Certified bond orders and spin correlations of a C₁₀H₆ hydrocarbon with two squares and one hexagon in the Hubbard model

The molecule is C₁₀H₆, with the SMILES C1=CC2=CC3=CC=C3C=C12. Its 10 carbons, numbered in that order, have one π orbital each, and the 12 bonds are 1–2–…–10, 1–10, 3–10 and 5–8. The Hamiltonian is H = −t Σ hᵢⱼ + U Σ nᵢ↑nᵢ↓, where hᵢⱼ = Σσ (c†ᵢσ cⱼσ + h.c.) hops along a bond. Here t = 1 and U = 3, so energies are in units of t.

Consider the lowest state of this finite lattice model with 10 π electrons and total spin S = Sᶻ = 0, or the equal mixture if there are several. We bound its expectation values of 10 local operators X, such as h₁₂, n₁↑n₁↓ and S₁·S₂. A bond's order is ⟨hᵢⱼ⟩/2.

Bounds are rounded outwards (lower ones down, upper ones up). Ratios and percentages come from the printed numbers.

The Hückel levels are ±2.481, ±2, ±1.170, ±0.689 and 0 (twice), so 10 free electrons leave an open shell, with two in the two orbitals at 0. A Lanczos vector of spin 0 over 63,504 determinants shows that the lowest singlet has ⟨H⟩ ≤ −7.3181, against −6.5170 for the best determinant found, a correlation energy of 0.8011. So that singlet's ⟨X⟩ lies between the least and greatest values over all moments that obey its ceiling on ⟨H⟩, make ⟨A†B⟩ a positive semidefinite matrix, and have ⟨A†Z⟩ = 0 for Z = Σnᵢ − 10 and the total Sᶻ and S⁺. They are also invariant under spin rotations, particle–hole conjugation and the four permutations of the atoms that preserve H. A and B run over 1, cᵢσ, nᵢ, nᵢ↑nᵢ↓, cᵢ↑cᵢ↓ and the spins Sᵢ and the families below, together with adjoints, spin-rotated images and i ↔ j.

level | added | moments | ⟨H⟩ ≥ | room under the ceiling | room/correlation energy | seconds for all X
1 | nᵢ↓cᵢ↑ on the 10 atoms | 91 | −8.2726 | 0.9545 | 119% | 1.3
2 | Sᶻᵢcⱼ↑ + S⁻ᵢcⱼ↓ on the 12 bonds; Sᶻᵢcₖ↑ + S⁻ᵢcₖ↓ on the 14 pairs i, k two bonds apart | 345 | −7.5914 | 0.2733 | 34% | 3.2
3 | c†c and cc on all 45 pairs (the D, Q and G conditions); c†ⱼ↓cᵢ↑cᵢ↓ on the 12 bonds; nᵢcⱼ↑ on the 12 bonds | 1041 | −7.4691 | 0.1510 | 19% | 36
4 | stationarity conditions, ⟨[H, A†B]⟩ = 0, true of any eigenstate, for A and B of the form cᵢ↑ or nᵢ↓cᵢ↑ | 1041 | −7.4635 | 0.1454 | 18% | 37

Each end of each interval on ⟨X⟩ has its own verified certificate.

X | level 1 | level 2 | level 3 | level 4 | symmetry-averaged trial state
h₁₂ | [0.00, 1.85] | [0.52, 1.64] | [0.619, 1.532] | [0.743, 1.408] | 1.150
h₁,₁₀ | [0.15, 1.50] | [0.30, 1.23] | [0.380, 1.133] | [0.427, 1.080] | 0.704
h₃₄ | [0.52, 1.39] | [0.84, 1.31] | [0.895, 1.250] | [0.996, 1.189] | 1.105
h₃,₁₀ | [−0.24, 1.52] | [0.14, 1.26] | [0.267, 1.156] | [0.377, 1.040] | 0.768
h₁₂ − h₁,₁₀ | [−1.29, 1.60] | [−0.60, 1.27] | [−0.439, 1.104] | [−0.308, 0.971] | 0.446
n₁↑n₁↓ | [0.01, 0.23] | [0.055, 0.167] | [0.064, 0.150] | [0.090, 0.132] | 0.107
n₃↑n₃↓ | [0.043, 0.242] | [0.087, 0.188] | [0.095, 0.173] | [0.119, 0.158] | 0.137
S₁·S₂ | [−0.73, 0.73] | [−0.61, −0.04] | [−0.572, −0.137] | [−0.540, −0.159] | −0.415
S₁·S₃ | [−0.68, 0.68] | [−0.029, 0.168] | [0.016, 0.148] | [0.020, 0.138] | 0.103
S₃·S₁₀ | [−0.69, 0.69] | [−0.39, 0.07] | [−0.349, 0.000] | [−0.323, −0.012] | −0.193

Level 3 proves that the spins on atoms 1 and 3 are ferromagnetically correlated. No level proves that bond 1–2 has a higher order than 1–10, as in the trial state. Subtracting level 4's intervals of h₁₂ and h₁,₁₀ would give [−0.337, 0.981], 1.03 times as wide as bounding the difference itself. Stationarity narrows the intervals by 11% for S₁·S₃ up to 51% for n₁↑n₁↓.

A worse trial state raises the ceiling. At level 3 the interval for h₁,₁₀ then grows like this:

ceiling raised by | room | interval | width/√room
0 | 0.1510 | [0.380, 1.133] | 1.9
0.2 | 0.3510 | [0.230, 1.288] | 1.8
0.5 | 0.6510 | [0.100, 1.430] | 1.6
2 | 2.1510 | [−0.224, 1.795] | 1.4

From the first row to the third, the width goes as the room to the power 0.39.